From D towards DQG, one inequality at a time: carbonyl cyanide (C₃N₂O) with C1–N1 at 1.7 Å, (6e, 6o)

The model geometry is planar C2v, with these bond lengths in Å: C1–N1, C3–N2 1.14; C1–C2, C2–C3 1.46; C2–O 1.19. Angles: N1–C1–C2 180°, C2–C3–N2 180°, C3–C2–C1 108°. From there C1–N1 is set to 1.7 Å, the pieces moving rigidly. H is the Coulomb Hamiltonian of 6 electrons in the 6 natural orbitals of a ¹A′ CASSCF/6-31G solution, with 17 inner orbitals (15 a′, 2 a″) kept full. This finite model is defined by its integrals in double precision, and its lower bounds say nothing about the continuum.

Orbitals (Cs labels; main atomic weights):
1 (a′): σ(C1–N1); N1 2p 48%, C1 2s 26%
2 (a′): in-plane π(C1–N1); N1 2p 56%, C1 2p 43%
3 (a″): π(C1–N1); N1 2p 53%, C1 2p 44%
4 (a″): π*(C1–N1); C1 2p 48%, N1 2p 47%
5 (a′): in-plane π*(C1–N1); C1 2p 54%, N1 2p 44%
6 (a′): σ*(C1–N1); N1 2p 50%, C1 2s 26%

The determinant Φ with occupations |222000⟩ lies at −296.8396 hartree. E is H's lowest singlet eigenvalue, in millihartree (mEh) from there, and −E will be called the correlation energy. Starting from the D lower bound, how much does each short violated inequality of type Q or G buy?

Energy bounds are rounded outwards (lower ones down, upper ones up). The gaps and percentages that follow come from the printed numbers.

⟨H⟩ is linear in the one- and two-electron density matrices (the moments), so its minimum under conditions that every state obeys is a lower bound, here certified in interval arithmetic. The minimizing moments are called the optimum. With annihilators a, occupations n = a†a and their total N, ⟨B†B⟩ ≥ 0 for any linear combination B of monomials aa (D), a†a† (Q) or a†a (G). The moments are spin-invariant, and obey the sum rules ⟨X(N − 6)⟩ = ⟨XS_z⟩ = 0 for X = 1 or a†a.

Full CI (95 ¹A′ functions) gives a state Ψ with the leading weights |222000⟩ 0.696, |220200⟩ 0.074, |202020⟩ 0.068, |211110⟩ 0.059, |112011⟩ 0.024, |121101⟩ 0.022 and occupations 1.893, 1.711, 1.701, 0.299, 0.288, 0.108. Ψ proves E ≤ −267.38 and is numerically exact, so a lower bound's gap to that is its own slack. D gives E ≥ −1727.2, a gap of 546% of the correlation energy, and DQG gives E ≥ −283.98 (6.2%, in 0.04 s). Each step below finds a few monomials that expose a violation in the last optimum, imposes the condition on all their combinations (a small block of its matrix), and minimizes again. Progress is given as a share of the way from D to DQG. Moments are uncertified, and those of the D optimum include the occupations 2.100, 1.416, 0.660, 0.297, 0.645, 0.881.

Step 1. The optimum violates G on orbitals 1 [σ(C1–N1)] and 2 [in-plane π(C1–N1)]. Take B₁ = a†₂↑a₁↓ and B₂ = a†₁↑a₂↓.
rounded mean of | Ψ | D
B₁†B₁ = n₁↓(1−n₂↑) = n₁↓ − n₁↓n₂↑ | 0.120 | 0.052
B₂†B₂ = (1−n₁↑)n₂↓ = n₂↓ − n₁↑n₂↓ | 0.029 | −0.290
B₁†B₂ = a†₁↓a₂↑a†₁↑a₂↓ = −a†₁↑a†₁↓a₂↓a₂↑ | −0.012 | 1.059
The last column's −0.290 for B₂ is already impossible, and the cross term makes it worse. For B = B₁ − B₂, ⟨B†B⟩ = 0.052 − 0.290 − 2×1.059 = −2.356, against 0.173 in Ψ. Then E ≥ −1717.0, up by 10.2, and 0.7% of the way.

Step 2. The optimum violates G on orbitals 1 [σ(C1–N1)] and 3 [π(C1–N1)]. For B = a†₁↑a₃↑, B†B = (1−n₁↑)n₃↑ = n₃↑ − n₁↑n₃↑ has the mean 0.043 in Ψ, but −0.921 in that optimum. Then E ≥ −1676.3, up by 40.7, and 3.5% of the way.

Step 3. The optimum violates G on orbitals 1 [σ(C1–N1)] and 2 [in-plane π(C1–N1)]. For B = a†₁↑a₂↑, B†B = (1−n₁↑)n₂↑ = n₂↑ − n₁↑n₂↑ has the mean 0.043 in Ψ, but −0.578 in that optimum. Then E ≥ −1660.4, up by 15.9, and 4.6% of the way.

Step 4. The optimum violates G on orbitals 1 [σ(C1–N1)], 3 [π(C1–N1)] and 4 [π*(C1–N1)]. Take B₁ = a†₃↑a₁↓ and B₂ = a†₄↑a₁↓.
rounded mean of | Ψ | after step 3
B₁†B₁ = n₁↓(1−n₃↑) = n₁↓ − n₁↓n₃↑ | 0.125 | 0.216
B₂†B₂ = n₁↓(1−n₄↑) = n₁↓ − n₁↓n₄↑ | 0.816 | −0.090
B₁†B₂ = −n₁↓a†₄↑a₃↑ | −0.001 | −0.758
The last column's −0.090 for B₂ is already impossible, and the cross term makes it worse. For B = B₁ + B₂, ⟨B†B⟩ = 0.216 − 0.090 − 2×0.758 = −1.390, against 0.939 in Ψ. Then E ≥ −1658.6, up by 1.8, and 4.8% of the way.

Step 5. The optimum violates Q on orbital 1 [σ(C1–N1)]. For B = a†₁↑a†₁↓, B†B = (1−n₁↑)(1−n₁↓) = 1 − n₁↑ − n₁↓ + n₁↑n₁↓ has the mean 0.024 in Ψ, but −0.498 in that optimum. Then E ≥ −1652.2, up by 6.4, and 5.2% of the way.

Step 6. The optimum violates G on orbitals 1 [σ(C1–N1)], 2 [in-plane π(C1–N1)] and 5 [in-plane π*(C1–N1)]. Take B₁ = a†₁↑a₂↑ and B₂ = a†₂↓a₅↓.
rounded mean of | Ψ | after step 5
B₁†B₁ = (1−n₁↑)n₂↑ = n₂↑ − n₁↑n₂↑ | 0.043 | 0.000
B₂†B₂ = (1−n₂↓)n₅↓ = n₅↓ − n₂↓n₅↓ | 0.122 | −0.052
B₁†B₂ = a†₂↑a₁↑a†₂↓a₅↓ = a†₂↑a†₂↓a₅↓a₁↑ | 0.000 | −0.415
The last column's −0.052 for B₂ is already impossible, and the cross term makes it worse. For B = B₁ + B₂, ⟨B†B⟩ = 0.000 − 0.052 − 2×0.415 = −0.882, against 0.165 in Ψ. Then E ≥ −1645.6, up by 6.6, and 5.7% of the way.

Step 7. The optimum violates G on orbitals 1 [σ(C1–N1)] and 3 [π(C1–N1)]. Take B₁ = a†₃↓a₁↓ and B₂ = a†₁↑a₃↑.
rounded mean of | Ψ | after step 6
B₁†B₁ = n₁↓(1−n₃↓) = n₁↓ − n₁↓n₃↓ | 0.139 | 0.146
B₂†B₂ = (1−n₁↑)n₃↑ = n₃↑ − n₁↑n₃↑ | 0.043 | 0.000
B₁†B₂ = a†₁↓a₃↓a†₁↑a₃↑ = a†₁↑a†₁↓a₃↓a₃↑ | 0.011 | −0.525
In the last column B₂ has a mean square of about zero, which by Cauchy–Schwarz leaves no room for such a cross term. For B = B₁ + B₂, ⟨B†B⟩ = 0.146 + 0.000 − 2×0.525 = −0.904, against 0.204 in Ψ. Then E ≥ −1638.2, up by 7.4, and 6.2% of the way.

Step 8. The optimum violates G on orbitals 1 [σ(C1–N1)], 2 [in-plane π(C1–N1)], 3 [π(C1–N1)] and 4 [π*(C1–N1)]. Take B₁ = a†₃↓a₄↓ and B₂ = a†₁↑a₂↑.
rounded mean of | Ψ | after step 7
B₁†B₁ = (1−n₃↓)n₄↓ = n₄↓ − n₃↓n₄↓ | 0.128 | 0.062
B₂†B₂ = (1−n₁↑)n₂↑ = n₂↑ − n₁↑n₂↑ | 0.043 | 0.000
B₁†B₂ = a†₄↓a₃↓a†₁↑a₂↑ = a†₁↑a†₄↓a₃↓a₂↑ | 0.000 | 0.497
In the last column B₂ has a mean square of about zero, which by Cauchy–Schwarz leaves no room for such a cross term. For B = B₁ − B₂, ⟨B†B⟩ = 0.062 + 0.000 − 2×0.497 = −0.932, against 0.171 in Ψ. Then E ≥ −1631.5, up by 6.7, and 6.6% of the way.

Step 9. The optimum violates Q on orbitals 1 [σ(C1–N1)] and 6 [σ*(C1–N1)]. Take B₁ = a†₁↑a†₁↓ and B₂ = a†₁↑a†₆↓.
rounded mean of | Ψ | after step 8
B₁†B₁ = (1−n₁↑)(1−n₁↓) = 1 − n₁↑ − n₁↓ + n₁↑n₁↓ | 0.024 | 0.000
B₂†B₂ = (1−n₁↑)(1−n₆↓) = 1 − n₁↑ − n₆↓ + n₁↑n₆↓ | 0.020 | −0.006
B₁†B₂ = −(1 − n₁↑)a†₆↓a₁↓ | −0.003 | −0.325
The last column's −0.006 for B₂ is already impossible, and the cross term makes it worse. For B = B₁ + B₂, ⟨B†B⟩ = 0.000 − 0.006 − 2×0.325 = −0.656, against 0.038 in Ψ. Then E ≥ −1615.2, up by 16.3, and 7.8% of the way.

Step 10. The optimum violates G on orbitals 2 [in-plane π(C1–N1)], 3 [π(C1–N1)], 4 [π*(C1–N1)] and 5 [in-plane π*(C1–N1)]. Take B₁ = a†₄↓a₃↓ and B₂ = a†₂↑a₅↑.
rounded mean of | Ψ | after step 9
B₁†B₁ = n₃↓(1−n₄↓) = n₃↓ − n₃↓n₄↓ | 0.828 | 0.179
B₂†B₂ = (1−n₂↑)n₅↑ = n₅↑ − n₂↑n₅↑ | 0.122 | 0.003
B₁†B₂ = a†₃↓a₄↓a†₂↑a₅↑ = −a†₂↑a†₃↓a₅↑a₄↓ | 0.128 | 0.487
In the last column the cross term's size exceeds the Cauchy–Schwarz limit √(0.179×0.003) = 0.023. For B = B₁ − B₂, ⟨B†B⟩ = 0.179 + 0.003 − 2×0.487 = −0.792, against 0.694 in Ψ. Then E ≥ −1614.5, up by 0.7, and 7.8% of the way.

Some later steps, taken in the same way:
step | type | the block's lowest eigenvalue | E ≥ | of the way | gap over −E
15 | G | −0.26 | −1601.8 | 8.7% | 499%
20 | G | −0.36 | −1589.7 | 9.5% | 495%
30 | Q | −0.24 | −1445.8 | 19% | 441%
40 | G | −0.11 | −1378.6 | 24% | 416%

At step 10, withdrawing the block of step 1, 2, 3, 4, 5, 6, 7, 8, 9 or 10 would cost 9.2, under 0.1, under 0.1, under 0.1, under 0.1, 10.1, 14.8, 2.9, 16.7 or 0.7 mEh. After step 40, the whole matrices still have an eigenvalue of −0.41 in Q and −1.8 in G.